A lower bound worked in full for HMgAsH₂, (4e, 4o)

The model geometry is Cs, with these bond lengths in Å: Mg–As 2.56; Mg–H1 1.72; As–H2, As–H3 1.52. Angles: As–Mg–H1 180°, H2–As–Mg 88°, H2–As–H3 92°. H is the Coulomb Hamiltonian of 4 electrons in the 4 natural orbitals of a ¹A′ CASSCF/cc-pVDZ solution, with 22 inner orbitals (17 a′, 5 a″) kept full.

Orbitals (Cs labels; main atomic weights):
1 (a′): σ(As–H); As 4p 55%, H2/H3 1s 43%
2 (a″): σ(As–H); H2/H3 1s 54%, As 4p 45%
3 (a″): σ*(As–H); As 4p 52%, H2/H3 1s 44%
4 (a′): σ*(As–H); H2/H3 1s 48%, As 4p 35%

With E_pq = Σ_σ a†_pσ a_qσ, and leaving out the constant energy of the nuclei and inner orbitals, H = Σ h_pq E_pq + ½ Σ (pq|rs)(E_pq E_rs − δ_qr E_ps). The integrals below, rounded to whole millihartrees (mEh), define this finite model, whose lower bounds say nothing about the continuum. Those not related to them by permutation symmetry are zero.
h₁₁ = −1572, h₂₂ = −1564, h₃₃ = −1006, h₄₄ = −1016, h₁₄ = −13, h₂₃ = −66
(11|11) = 403, (22|22) = 411, (33|33) = 400, (44|44) = 451, (11|22) = 390, (11|33) = 373, (11|44) = 412, (22|33) = 391, (22|44) = 410, (33|44) = 399
(12|12) = 105, (13|13) = 59, (14|14) = 74, (23|23) = 83, (24|24) = 75, (34|34) = 105
(11|14) = 13, (11|23) = 46, (12|13) = 66, (12|24) = 73, (12|34) = 96, (13|24) = 63, (13|34) = 71, (14|22) = 38, (14|23) = 61, (14|33) = 34, (14|44) = 35, (22|23) = 41, (23|33) = 28, (23|44) = 65, (24|34) = 81

Enclose its lowest singlet energy E by a trial state and a certificate short enough to check.

Energy bounds are rounded outwards (lower ones down, upper ones up), and floors on eigenvalues and the certificate's constant are rounded down. Gaps come from the printed energies.

The determinant Φ with occupations |2200⟩ has E₀ = 2h₁₁ + 2h₂₂ + (11|11) + (22|22) + 4(11|22) − 2(12|12) = −4108. These orthogonal functions have its spin:
E₃₂²Φ/2, with coupling to Φ (23|23) = 83, lies −2h₂₂ + 2h₃₃ − (22|22) + (33|33) − 4(11|22) + 4(11|33) + 2(12|12) − 2(13|13) = 1129 above it
E₃₁E₄₂Φ, with squared norm 4 and coupling to Φ 4(13|24) − 2(14|23) = 130
E₄₁²Φ/2, with coupling to Φ (14|14) = 74
E₄₂²Φ/2, with coupling to Φ (24|24) = 75
E₃₁²Φ/2, with coupling to Φ (13|13) = 59
On Φ and these, H − E₀ has the lower triangle [0; 83, 1129; 130, −314, 5102; 74, 0, −314, 1300; 75, 105, 60, 105, 1286; 59, 105, 60, 105, 0, 1177]. The coefficients 1, −0.07, −0.03, −0.06, −0.05, −0.04 give E ≤ −4108 − 20.2861/1.0162 ≤ −4127.96. Full CI, which is numerically exact, gives E ≤ −4139.622, so the correlation energy E₀ − E is 31.622 mEh.

On 4 electrons, H is a sum over pairs of K = (h + h′)/3 + v, where h and h′ act on the pair's two electrons and v is their repulsion. A singlet has on average 3 singlet and 3 triplet pairs. Each costs at least K's lowest eigenvalue for its spin (the D condition). The normalized pair 11 has 2×(−1572)/3 + 403 = −645.0, and 12 has (−1572 − 1564)/3 + 390 ± 105. Here are K's blocks, as rounded lower triangles, each with a floor on its eigenvalues that was proved by exact elimination.
Singlet 11, 14, 22, 23, 33, 44: [−645.0; 12.3, −376.7; 105.0, 103.2, −631.7; 93.3, 159.0, 26.9, −382.7; 59.0, 100.4, 83.0, 8.5, −270.7; 74.0, 43.4, 75.0, 114.6, 105.0, −226.3] ≥ −771.1
Singlet 12, 13, 24, 34: [−550.3; 90.0, −427.3; 106.7, 157.0, −375.0; 124.0, 100.7, 124.0, −170.0] ≥ −613.7
Triplet 12, 13, 24, 34: [−760.3; −42.0, −545.3; 39.3, 35.0, −525.0; 2.0, 41.3, −38.0, −380.0] ≥ −777.3
Triplet 14, 23: [−524.7; 33.0, −548.7] ≥ −571.9
So E ≥ −3×771.1 − 3×777.3 = −4645.2, a gap of 1599% of the correlation energy.

Holes give the Q condition. The full shell has the Fock elements F₁₁ = −1572 + 403 + 2×390 − 105 + 2×373 − 59 + 2×412 − 74 = 943, F₂₂ = −1564 + 411 + 2×390 − 105 + 2×391 − 83 + 2×410 − 75 = 966, F₃₃ = −1006 + 400 + 2×373 − 59 + 2×391 − 83 + 2×399 − 105 = 1473, F₄₄ = −1016 + 451 + 2×412 − 74 + 2×410 − 75 + 2×399 − 105 = 1623, F₁₄ = 35 and F₂₃ = 78, and the energy tr(h + F) = −153. Its 4 holes have −F for h and the same repulsion, and form 3 singlet and 3 triplet pairs.
Singlet 11, 14, 22, 23, 33, 44: [−225.7; 1.9, −369.3; 105.0, 103.2, −233.0; 93.3, 159.0, 21.2, −339.0; 59.0, 100.4, 83.0, 2.8, −582.0; 74.0, 33.0, 75.0, 114.6, 105.0, −631.0] ≥ −750.3
Singlet 12, 13, 24, 34: [−141.3; 86.0, −373.3; 99.3, 157.0, −378.0; 124.0, 93.3, 120.0, −528.0] ≥ −604.3
Triplet 12, 13, 24, 34: [−351.3; −46.0, −491.3; 46.7, 35.0, −528.0; 2.0, 48.7, −42.0, −738.0] ≥ −758.5
Triplet 14, 23: [−517.3; 33.0, −505.0] ≥ −544.8
So E ≥ −153 − 3×750.3 − 3×758.5 = −4679.4, a gap of 1707%.

Subtracting squares first does better. Let γ_pq = ⟨E_pq⟩ and Γ_pq,rs = Σ_στ ⟨a†_pσ a†_qτ a_sτ a_rσ⟩ = Γ_qp,sr = Γ_rs,pq in a real state, so that ⟨H⟩ = Σ h_pq γ_pq + ½ Σ (pr|qs) Γ_pq,rs. ‖B‖² is ⟨B†B⟩ summed over any spin components, P†_pq = a†_p↑a†_q↓ + a†_q↑a†_p↓ (one term if p = q), and σ_pq = a†_p σ a_q with Pauli's matrices.
s₁ = ‖P†₁₂ + 0.91P†₁₃ + 0.83P†₂₄ + 0.11P†₃₄‖² = 5.0582 − 1.8281γ₁₁ − 1.6889γ₂₂ − 0.8402γ₃₃ − 0.701γ₄₄ − 1.8602γ₁₄ − 2.0026γ₂₃ + Γ₁₂,₁₂ + Γ₁₂,₂₁ + 0.8281Γ₁₃,₁₃ + 0.8281Γ₁₃,₃₁ + 0.6889Γ₂₄,₂₄ + 0.6889Γ₂₄,₄₂ + 0.0121Γ₃₄,₃₄ + 0.0121Γ₃₄,₄₃ + 1.82Γ₁₂,₁₃ + 1.66Γ₁₂,₂₄ + 1.82Γ₁₂,₃₁ + 0.22Γ₁₂,₃₄ + 1.66Γ₁₂,₄₂ + 0.22Γ₁₂,₄₃ + 1.5106Γ₁₃,₂₄ + 0.2002Γ₁₃,₃₄ + 1.5106Γ₁₃,₄₂ + 0.2002Γ₁₃,₄₃ + 0.1826Γ₂₄,₃₄ + 0.1826Γ₂₄,₄₃
s₂ = ‖P†₂₂ + 0.92P†₁₁ + 0.14P†₄₄ + 0.13P†₃₃‖² = 1.8829 − 0.8464γ₁₁ − γ₂₂ − 0.0169γ₃₃ − 0.0196γ₄₄ + 0.4232Γ₁₁,₁₁ + 0.5Γ₂₂,₂₂ + 0.00845Γ₃₃,₃₃ + 0.0098Γ₄₄,₄₄ + 0.92Γ₁₁,₂₂ + 0.1196Γ₁₁,₃₃ + 0.1288Γ₁₁,₄₄ + 0.13Γ₂₂,₃₃ + 0.14Γ₂₂,₄₄ + 0.0182Γ₃₃,₄₄
s₃ = ‖P†₁₄ + 0.83P†₂₃ + 0.68P†₂₂ + 0.07P†₃₃‖² = 3.8451 − γ₁₁ − 1.1513γ₂₂ − 0.6938γ₃₃ − γ₄₄ − 1.245γ₂₃ + Γ₁₄,₁₄ + Γ₁₄,₄₁ + 0.2312Γ₂₂,₂₂ + 0.6889Γ₂₃,₂₃ + 0.6889Γ₂₃,₃₂ + 0.00245Γ₃₃,₃₃ + 1.36Γ₁₄,₂₂ + 1.66Γ₁₄,₂₃ + 1.66Γ₁₄,₃₂ + 0.14Γ₁₄,₃₃ + 1.1288Γ₂₂,₂₃ + 0.0476Γ₂₂,₃₃ + 0.1162Γ₂₃,₃₃
s₄ = ‖P†₂₃ + 0.68P†₁₄ + 0.64P†₁₁ + 0.06P†₄₄‖² = 3.338 − 0.872γ₁₁ − γ₂₂ − γ₃₃ − 0.466γ₄₄ − 0.952γ₁₄ + 0.2048Γ₁₁,₁₁ + 0.4624Γ₁₄,₁₄ + 0.4624Γ₁₄,₄₁ + Γ₂₃,₂₃ + Γ₂₃,₃₂ + 0.0018Γ₄₄,₄₄ + 0.8704Γ₁₁,₁₄ + 1.28Γ₁₁,₂₃ + 0.0384Γ₁₁,₄₄ + 1.36Γ₁₄,₂₃ + 1.36Γ₁₄,₃₂ + 0.0816Γ₁₄,₄₄ + 0.12Γ₂₃,₄₄
s₅ = ‖P†₁₂ − 0.84P†₁₃ − 0.3P†₂₄ + 0.1P†₃₄‖² = 3.6112 − 1.7056γ₁₁ − 1.09γ₂₂ − 0.7156γ₃₃ − 0.1γ₄₄ + 0.768γ₁₄ + 1.74γ₂₃ + Γ₁₂,₁₂ + Γ₁₂,₂₁ + 0.7056Γ₁₃,₁₃ + 0.7056Γ₁₃,₃₁ + 0.09Γ₂₄,₂₄ + 0.09Γ₂₄,₄₂ + 0.01Γ₃₄,₃₄ + 0.01Γ₃₄,₄₃ − 1.68Γ₁₂,₁₃ − 0.6Γ₁₂,₂₄ − 1.68Γ₁₂,₃₁ + 0.2Γ₁₂,₃₄ − 0.6Γ₁₂,₄₂ + 0.2Γ₁₂,₄₃ + 0.504Γ₁₃,₂₄ − 0.168Γ₁₃,₃₄ + 0.504Γ₁₃,₄₂ − 0.168Γ₁₃,₄₃ − 0.06Γ₂₄,₃₄ − 0.06Γ₂₄,₄₃
s₆ = ‖σ₂₃ + 0.9σ₁₄ − 0.13σ₃₂ − 0.12σ₄₁‖² = 0.0432γ₁₁ + 0.0507γ₂₂ + 3γ₃₃ + 2.43γ₄₄ − 1.6488Γ₁₄,₁₄ − 0.8244Γ₁₄,₄₁ − 2.0338Γ₂₃,₂₃ − 1.0169Γ₂₃,₃₂ + 0.648Γ₁₁,₄₄ + 0.948Γ₁₂,₃₄ + 0.474Γ₁₂,₄₃ − 3.6624Γ₁₃,₂₄ − 1.8312Γ₁₃,₄₂ + 0.78Γ₂₂,₃₃
s₇ = ‖σ₂₄ + 0.91σ₁₃ − 0.11σ₄₂ − 0.1σ₃₁‖² = 0.03γ₁₁ + 0.0363γ₂₂ + 2.4843γ₃₃ + 3γ₄₄ − 1.6762Γ₁₃,₁₃ − 0.8381Γ₁₃,₃₁ − 2.0242Γ₂₄,₂₄ − 1.0121Γ₂₄,₄₂ + 0.546Γ₁₁,₃₃ + 0.4002Γ₁₂,₃₄ + 0.8004Γ₁₂,₄₃ − 3.684Γ₁₄,₂₃ − 1.842Γ₁₄,₃₂ + 0.66Γ₂₂,₄₄
s₈ = ‖P†₂₄ − 0.65P†₁₃ − 0.24P†₁₂ − 0.02P†₃₄‖² = 2.961 − 0.4801γ₁₁ − 1.0576γ₂₂ − 0.4229γ₃₃ − 1.0004γ₄₄ + 0.454γ₁₄ − 0.272γ₂₃ + 0.0576Γ₁₂,₁₂ + 0.0576Γ₁₂,₂₁ + 0.4225Γ₁₃,₁₃ + 0.4225Γ₁₃,₃₁ + Γ₂₄,₂₄ + Γ₂₄,₄₂ + 0.0004Γ₃₄,₃₄ + 0.0004Γ₃₄,₄₃ + 0.312Γ₁₂,₁₃ − 0.48Γ₁₂,₂₄ + 0.312Γ₁₂,₃₁ + 0.0096Γ₁₂,₃₄ − 0.48Γ₁₂,₄₂ + 0.0096Γ₁₂,₄₃ − 1.3Γ₁₃,₂₄ + 0.026Γ₁₃,₃₄ − 1.3Γ₁₃,₄₂ + 0.026Γ₁₃,₄₃ − 0.04Γ₂₄,₃₄ − 0.04Γ₂₄,₄₃
s₉ = ‖P†₂₃ − 0.92P†₁₄ + 0.12P†₂₂ + 0.02P†₃₃‖² = 3.7076 − 0.8464γ₁₁ − 1.0144γ₂₂ − 1.0004γ₃₃ − 0.8464γ₄₄ − 0.28γ₂₃ + 0.8464Γ₁₄,₁₄ + 0.8464Γ₁₄,₄₁ + 0.0072Γ₂₂,₂₂ + Γ₂₃,₂₃ + Γ₂₃,₃₂ + 0.0002Γ₃₃,₃₃ − 0.2208Γ₁₄,₂₂ − 1.84Γ₁₄,₂₃ − 1.84Γ₁₄,₃₂ − 0.0368Γ₁₄,₃₃ + 0.24Γ₂₂,₂₃ + 0.0024Γ₂₂,₃₃ + 0.04Γ₂₃,₃₃

In ⟨H⟩ − 90.2s₁ − 111s₂ − 93s₃ − 90s₄ − 25.2s₅ − 57.7s₆ − 58.9s₇ − 3s₈ − 3s₉, these coefficients change:
constant: −5.0582×90.2 − 1.8829×111 − 3.8451×93 − 3.338×90 − 3.6112×25.2 − 2.961×3 − 3.7076×3 ≥ −1434.28
γ₁₁: −1572 + 1.8281×90.2 + 0.8464×111 + 93 + 0.872×90 + 1.7056×25.2 − 0.0432×57.7 − 0.03×58.9 + 0.4801×3 + 0.8464×3 ≈ −1098.97
γ₂₂: −1564 + 1.6889×90.2 + 111 + 1.1513×93 + 90 + 1.09×25.2 − 0.0507×57.7 − 0.0363×58.9 + 1.0576×3 + 1.0144×3 ≈ −1074.97
γ₃₃: −1006 + 0.8402×90.2 + 0.0169×111 + 0.6938×93 + 90 + 0.7156×25.2 − 3×57.7 − 2.4843×58.9 + 0.4229×3 + 1.0004×3 ≈ −1070.94
γ₄₄: −1016 + 0.701×90.2 + 0.0196×111 + 93 + 0.466×90 + 0.1×25.2 − 2.43×57.7 − 3×58.9 + 1.0004×3 + 0.8464×3 ≈ −1124.5
γ₁₄: −26 + 1.8602×90.2 + 0.952×90 − 0.768×25.2 − 0.454×3 ≈ 206.75
γ₂₃: −132 + 2.0026×90.2 + 1.245×93 − 1.74×25.2 + 0.272×3 + 0.28×3 ≈ 122.23
Γ₁₁,₁₁: 201.5 − 0.4232×111 − 0.2048×90 ≈ 136.09
Γ₁₂,₁₂: 390 − 90.2 − 25.2 − 0.0576×3 ≈ 274.43
Γ₁₂,₂₁: 105 − 90.2 − 25.2 − 0.0576×3 ≈ −10.57
Γ₁₃,₁₃: 373 − 0.8281×90.2 − 0.7056×25.2 + 1.6762×58.9 − 0.4225×3 ≈ 377.98
Γ₁₃,₃₁: 59 − 0.8281×90.2 − 0.7056×25.2 + 0.8381×58.9 − 0.4225×3 ≈ 14.62
Γ₁₄,₁₄: 412 − 93 − 0.4624×90 + 1.6488×57.7 − 0.8464×3 ≈ 369.98
Γ₁₄,₄₁: 74 − 93 − 0.4624×90 + 0.8244×57.7 − 0.8464×3 ≈ −15.59
Γ₂₂,₂₂: 205.5 − 0.5×111 − 0.2312×93 − 0.0072×3 ≈ 128.48
Γ₂₃,₂₃: 391 − 0.6889×93 − 90 + 2.0338×57.7 − 3 ≈ 351.28
Γ₂₃,₃₂: 83 − 0.6889×93 − 90 + 1.0169×57.7 − 3 ≈ −15.39
Γ₂₄,₂₄: 410 − 0.6889×90.2 − 0.09×25.2 + 2.0242×58.9 − 3 ≈ 461.82
Γ₂₄,₄₂: 75 − 0.6889×90.2 − 0.09×25.2 + 1.0121×58.9 − 3 ≈ 67.21
Γ₃₃,₃₃: 200 − 0.00845×111 − 0.00245×93 − 0.0002×3 ≈ 198.83
Γ₃₄,₃₄: 399 − 0.0121×90.2 − 0.01×25.2 − 0.0004×3 ≈ 397.66
Γ₃₄,₄₃: 105 − 0.0121×90.2 − 0.01×25.2 − 0.0004×3 ≈ 103.66
Γ₄₄,₄₄: 225.5 − 0.0098×111 − 0.0018×90 ≈ 224.25
Γ₁₁,₁₄: 26 − 0.8704×90 ≈ −52.34
Γ₁₁,₂₂: 105 − 0.92×111 = 2.88
Γ₁₁,₂₃: 132 − 1.28×90 = 16.8
Γ₁₁,₃₃: 59 − 0.1196×111 − 0.546×58.9 ≈ 13.57
Γ₁₁,₄₄: 74 − 0.1288×111 − 0.0384×90 − 0.648×57.7 ≈ 18.86
Γ₁₂,₁₃: 92 − 1.82×90.2 + 1.68×25.2 − 0.312×3 ≈ −30.76
Γ₁₂,₂₄: 146 − 1.66×90.2 + 0.6×25.2 + 0.48×3 ≈ 12.83
Γ₁₂,₃₁: 132 − 1.82×90.2 + 1.68×25.2 − 0.312×3 ≈ 9.24
Γ₁₂,₃₄: 126 − 0.22×90.2 − 0.2×25.2 − 0.948×57.7 − 0.4002×58.9 − 0.0096×3 ≈ 22.82
Γ₁₂,₄₂: 76 − 1.66×90.2 + 0.6×25.2 + 0.48×3 ≈ −57.17
Γ₁₂,₄₃: 122 − 0.22×90.2 − 0.2×25.2 − 0.474×57.7 − 0.8004×58.9 − 0.0096×3 ≈ 22.59
Γ₁₃,₂₄: 192 − 1.5106×90.2 − 0.504×25.2 + 3.6624×57.7 + 1.3×3 ≈ 258.26
Γ₁₃,₃₄: 142 − 0.2002×90.2 + 0.168×25.2 − 0.026×3 ≈ 128.1
Γ₁₃,₄₂: 122 − 1.5106×90.2 − 0.504×25.2 + 1.8312×57.7 + 1.3×3 ≈ 82.6
Γ₁₃,₄₃: 68 − 0.2002×90.2 + 0.168×25.2 − 0.026×3 ≈ 54.1
Γ₁₄,₂₂: 146 − 1.36×93 + 0.2208×3 ≈ 20.18
Γ₁₄,₂₃: 192 − 1.66×93 − 1.36×90 + 3.684×58.9 + 1.84×3 ≈ 137.73
Γ₁₄,₃₂: 126 − 1.66×93 − 1.36×90 + 1.842×58.9 + 1.84×3 ≈ −36.77
Γ₁₄,₃₃: 142 − 0.14×93 + 0.0368×3 ≈ 129.09
Γ₁₄,₄₄: 70 − 0.0816×90 ≈ 62.66
Γ₂₂,₂₃: 82 − 1.1288×93 − 0.24×3 ≈ −23.7
Γ₂₂,₃₃: 83 − 0.13×111 − 0.0476×93 − 0.78×57.7 − 0.0024×3 = 19.13
Γ₂₂,₄₄: 75 − 0.14×111 − 0.66×58.9 ≈ 20.59
Γ₂₃,₃₃: 56 − 0.1162×93 − 0.04×3 ≈ 45.07
Γ₂₃,₄₄: 162 − 0.12×90 = 151.2
Γ₂₄,₃₄: 130 − 0.1826×90.2 + 0.06×25.2 + 0.04×3 ≈ 115.16
Γ₂₄,₄₃: 162 − 0.1826×90.2 + 0.06×25.2 + 0.04×3 ≈ 147.16
Γ₃₃,₄₄: 105 − 0.0182×111 ≈ 102.98
Sharing each, unrounded, among its equal moments gives new integrals, and a new K.
Singlet 11, 14, 22, 23, 33, 44: [−460.46; 11.73, −386.77; 2.88, 14.27, −459.69; 11.88, 50.48, 12.05, −379.41; 13.57, 91.28, 19.13, 60.68, −316.29; 18.86, 93.04, 20.59, 106.91, 102.98, −301.17] ≥ −463.16
Singlet 12, 13, 24, 34: [−460.79; 9.61, −330.70; 12.29, 170.43, −204.13; 22.70, 125.56, 151.53, −230.50] ≥ −463.16
Triplet 12, 13, 24, 34: [−439.65; 0.37, −359.94; 0.54, 87.83, −338.55; 0.11, 2.54, 4.37, −437.81] ≥ −439.66
Triplet 14, 23: [−355.59; 87.25, −348.63] ≥ −439.43
So E ≥ −1434.28 − 3×463.16 − 3×439.66 = −4142.74, a gap of 9.9%, and with the short trial state −4142.74 ≤ E ≤ −4127.96.

What each square buys, with the weights optimized afresh each time:
square | E ≥ with those up to it | E ≥ with all but it
s₁ | −4391 | −4371
s₂ | −4250.5 | −4341
s₃ | −4229.5 | −4205.3
s₄ | −4214.1 | −4192.5
s₅ | −4185.7 | −4186.0
s₆ | −4169.5 | −4170.6
s₇ | −4142.4 | −4169.0
s₈ | −4142.0 | −4142.3
s₉ | −4141.9 | −4142.0

A semidefinite program over all squares of aa, a†a† and a†a (DQG) certifies −4140.107 (a gap of 1.5%, in 0.06 s). Adding T1 and T2′, the sums of two squares of cubic operators whose three-electron terms cancel, gives −4139.623 (exact but for rounding).